A particle in a convex quadrilateral

The vertices are A(0, 0), B(7, 0), C(6, 1) and D(0, 3). Bound the lowest eigenvalue λ of the continuum −∇² with hard walls.

Bounds are rounded outwards (lower ones down, upper ones up), and mean energies are rounded up. Gaps come from the printed bounds.

Each side has a linear function d that vanishes on it, and a point's distance from it is d/|∇d|.

side | function | length | value at (2, 1) | length/distance
AB | d₁ = y | 7 | 1 | 7
BC | d₂ = 7 − x − y | √2 | 4 | 1/2
CD | d₃ = 9 − x − 3y | 2√10 | 4 | 5
DA | d₄ = x | 3 | 2 | 3/2

The area is S = 12.5, the perimeter P = 17.7388, and the last column adds up to Q = 14.000. As 3d₁ + d₃ + d₄ = 9, the inradius is R ≤ 9/(3 + √10 + 1) ≤ 1.257. With j = 2.4048255… the first zero of J₀, the classical inequalities for convex regions give:

name | inequality | bound
Hersch | λ ≥ (π/2R)² | 1.561
Makai | λ ≥ (πP/4S)² | 1.242
Faber–Krahn | λ ≥ πj²/S | 1.453
Pólya–Szegő | λ ≤ j²Q/2S | 3.239
Pólya | λ ≤ (πP/2S)² | 4.969

Next, |∇ψ|² = (1/2)(∂xψ − ∂yψ)² + (1/2)(∂xψ + ∂yψ)². The longest chords in these directions are 3×(1, −1) (between D and (3, 0)) and (9/4)×(1, 1) (between A and (9/4, 9/4)). On a chord t×v, the squared derivative along v costs at least π²/t², so λ ≥ π²(1/18 + 8/81) ≥ 1.523.

Barta's bound is the infimum of −∇²φ/φ for a positive φ. With φ = d₁ d₃ d₄^0.8 that ratio is

0.16/d₄² + 6/(d₁d₃) + 1.6/(d₃d₄).

Exact Bernstein coefficients on 13 triangles show it to be at least 1.6. At (1.3, 1.2), where d = (1.2, 4.5, 4.1, 1.3), it is 1.614. This bound is at least as good as Hersch's.

Crouzeix–Raviart elements prove λ₂ ≥ 3.91, so Temple's bound is mean − variance/(3.91 − mean). The trial states are d₁d₂d₃d₄ times a polynomial. The mean energy and variance below belong to the polynomial that is best for Temple, and Rayleigh's upper bound has its own.

degree | terms | mean | variance | Temple | Rayleigh | gap/Rayleigh | time
0 | 1 | 2.692 | 3.49 | no bound | 2.692 | – | 5 ms
1 | 3 | 2.505 | 0.860 | 1.892 | 2.497 | 24% | 7 ms
2 | 6 | 2.517 | 0.254 | 2.334 | 2.453 | 4.9% | 9 ms
4 | 15 | 2.4322 | 0.0136 | 2.4229 | 2.4278 | 0.20% | 20 ms
6 | 28 | 2.428142 | 0.00203 | 2.42677 | 2.42721 | 0.018% | 20 ms
8 | 45 | 2.42827 | 0.001885 | 2.42699 | 2.42720 | 0.0087% | 30 ms

Lehmann–Goerisch with 421 quintic finite-element functions gives 2.427197 ≤ λ ≤ 2.427199. At C, with 153.4°, ψ grows as r^1.17, but these polynomials as r².